Replacing the long-range repulsion in a 14-dot piece of the square lattice by a short-range lower bound

The dots, with one orbital each, lie on a square grid:

 1   2
 3   4   5   6   7
 8       9  10  11  12
                13  14

The 17 nearest-neighbour bonds are 1–2, 3–4–5–6–7, 9–10–11–12, 13–14, 1–3, 2–4, 3–8, 5–9, 6–10, 7–11, 11–13 and 12–14. The Hamiltonian is H = −t Σ hᵢⱼ + U Σ nᵢ↑nᵢ↓ + Σ Vᵢⱼnᵢnⱼ, where hᵢⱼ = Σσ (c†ᵢσ cⱼσ + h.c.) hops along a bond. Here t = 1 and U = 4, so energies are in units of t. The last sum has each pair of dots once. At r spacings apart, Vᵢⱼ is 2/r rounded to 0.01.

E₀ is the lowest energy of this finite extended Hubbard model with three electrons. How much of the repulsion can a short-range model keep, while staying below it as an operator?

Bounds are rounded outwards (lower ones down, upper ones up), and the uniform repulsion W is rounded down. Errors come from the printed numbers.

Up to one-body terms the repulsion is ½Σᵢⱼ Vᵢⱼnᵢnⱼ, with Vᵢᵢ = U. Some of its rows are:
dot 1: 4.00, 2.00, 2.00, 1.41, 0.89, 0.63, 0.49, 1.00, 0.71, 0.55, 0.45, 0.37, 0.40, 0.34
dot 2: 2.00, 4.00, 1.41, 2.00, 1.41, 0.89, 0.63, 0.89, 0.89, 0.71, 0.55, 0.45, 0.47, 0.40
dot 3: 2.00, 1.41, 4.00, 2.00, 1.00, 0.67, 0.50, 2.00, 0.89, 0.63, 0.49, 0.39, 0.45, 0.37
dot 4: 1.41, 2.00, 2.00, 4.00, 2.00, 1.00, 0.67, 1.41, 1.41, 0.89, 0.63, 0.49, 0.55, 0.45
dot 5: 0.89, 1.41, 1.00, 2.00, 4.00, 2.00, 1.00, 0.89, 2.00, 1.41, 0.89, 0.63, 0.71, 0.55
dot 6: 0.63, 0.89, 0.67, 1.00, 2.00, 4.00, 2.00, 0.63, 1.41, 2.00, 1.41, 0.89, 0.89, 0.71

Put xᵢ = nᵢ − ρᵢ, with ρ = (0.24, 0.16, 0.33, 0.2, 0.17, 0.25, 0.17, 0.08, 0.13, 0.25, 0.35, 0.23, 0.21, 0.23) rounded from the density of H's numerical ground state, so that Σxᵢ = 0; all eigenvalues below are on such neutral vectors. If V − W is positive semidefinite on them, dropping ½x·(V − W)x can only lower the energy. This is Onsager's argument, and it leaves the repulsion W and a one-body potential. The simpler model's ground state, tried in the full H, also gives an upper bound. A uniform on-site W can be as large as V's least eigenvalue, 1.158, whose charge pattern is (0.05, −0.03, −0.12, 0.19, −0.37, 0.45, −0.30, 0.02, 0.28, −0.44, 0.45, −0.15, −0.14, 0.10). With W = 1.15, the dropped term's mean in H's numerical ground state is spread over V's eigenvectors as follows.

eigenvalue v | ⟨x²⟩ along it | ½(v − 1.15)⟨x²⟩
1.158 | 0.2364 | 0.001
1.294 | 0.2435 | 0.018
1.412 | 0.2352 | 0.031
1.786 | 0.2144 | 0.068
1.894 | 0.1841 | 0.068
2.022 | 0.1741 | 0.076
2.375 | 0.2421 | 0.148
2.431 | 0.2016 | 0.129
2.958 | 0.2054 | 0.186
3.548 | 0.1563 | 0.187
3.734 | 0.1498 | 0.194
5.463 | 0.0936 | 0.202
8.538 | 0.0335 | 0.124

A small semidefinite program then chooses, for each of three ranges, a W that is positive semidefinite on neutral vectors and makes that mean nearly least, and V − W ⪰ 0 is checked exactly after rounding. The longest-ranged W is not shown. The table has each entry where some W isn't 0.

dot or pair | V | W on-site | W up to one bond
1 | 4.00 | 1.54 | 2.78
2 | 4.00 | 1.49 | 1.97
3 | 4.00 | 0.90 | 2.67
4 | 4.00 | 1.24 | 1.97
5 | 4.00 | 1.11 | 2.22
6 | 4.00 | 0.74 | 2.15
7 | 4.00 | 1.91 | 2.33
8 | 4.00 | 2.23 | 2.74
9 | 4.00 | 1.37 | 2.22
10 | 4.00 | 1.42 | 1.83
11 | 4.00 | 0.50 | 1.95
12 | 4.00 | 1.91 | 2.12
13 | 4.00 | 1.84 | 2.25
14 | 4.00 | 1.10 | 2.82
1–2 | 2.00 | 0 | 0.65
1–3 | 2.00 | 0 | 0.77
2–4 | 2.00 | 0 | 0.34
3–4 | 2.00 | 0 | 0.43
3–8 | 2.00 | 0 | 0.91
4–5 | 2.00 | 0 | 0.58
5–6 | 2.00 | 0 | 0.54
5–9 | 2.00 | 0 | 0.47
6–7 | 2.00 | 0 | 0.58
6–10 | 2.00 | 0 | 0.23
7–11 | 2.00 | 0 | 0.40
9–10 | 2.00 | 0 | 0.47
10–11 | 2.00 | 0 | 0.43
11–12 | 2.00 | 0 | 0.23
11–13 | 2.00 | 0 | 0.39
12–14 | 2.00 | 0 | 0.65
13–14 | 2.00 | 0 | 0.73

Each interacting model's energy is certified by Cholesky factorization in every spin sector, in about 0.2 s. The best determinant found gives −4.556, which is 0.127 above the last row's upper bound. Errors are measured from that bound, as shares of this correlation energy.

W | largest eigenvalue of V − W | dropped term's mean in H's state | Σ⟨nᵢ↑nᵢ↓⟩ in the simpler model | E₀ ≥ | E₀ ≤ | lower bound's error
none (Hartree) | 8.54 | 2.794 | 0.17 | −7.822 | −3.902 | 2472%
uniform on-site | 7.39 | 1.432 | 0.11 | −6.308 | −4.230 | 1280%
on-site | 7.20 | 1.266 | 0.11 | −6.124 | −4.292 | 1135%
up to one bond | 5.07 | 0.445 | 0.06 | −5.181 | −4.596 | 392%
up to two bonds | 2.83 | 0.164 | 0.04 | −4.856 | −4.673 | 136%
all of V | 0.00 | 0.000 | 0.04 | −4.684 | −4.683 | –

Cutting V off in the fluctuations x, while keeping the one-body potential, isn't safe. Taking U alone or U and the bonds' Vᵢⱼ as W leaves least eigenvalues of −2.84 and −2.49 in V − W, and gives energies of about −2.812 and −4.096, both above E₀.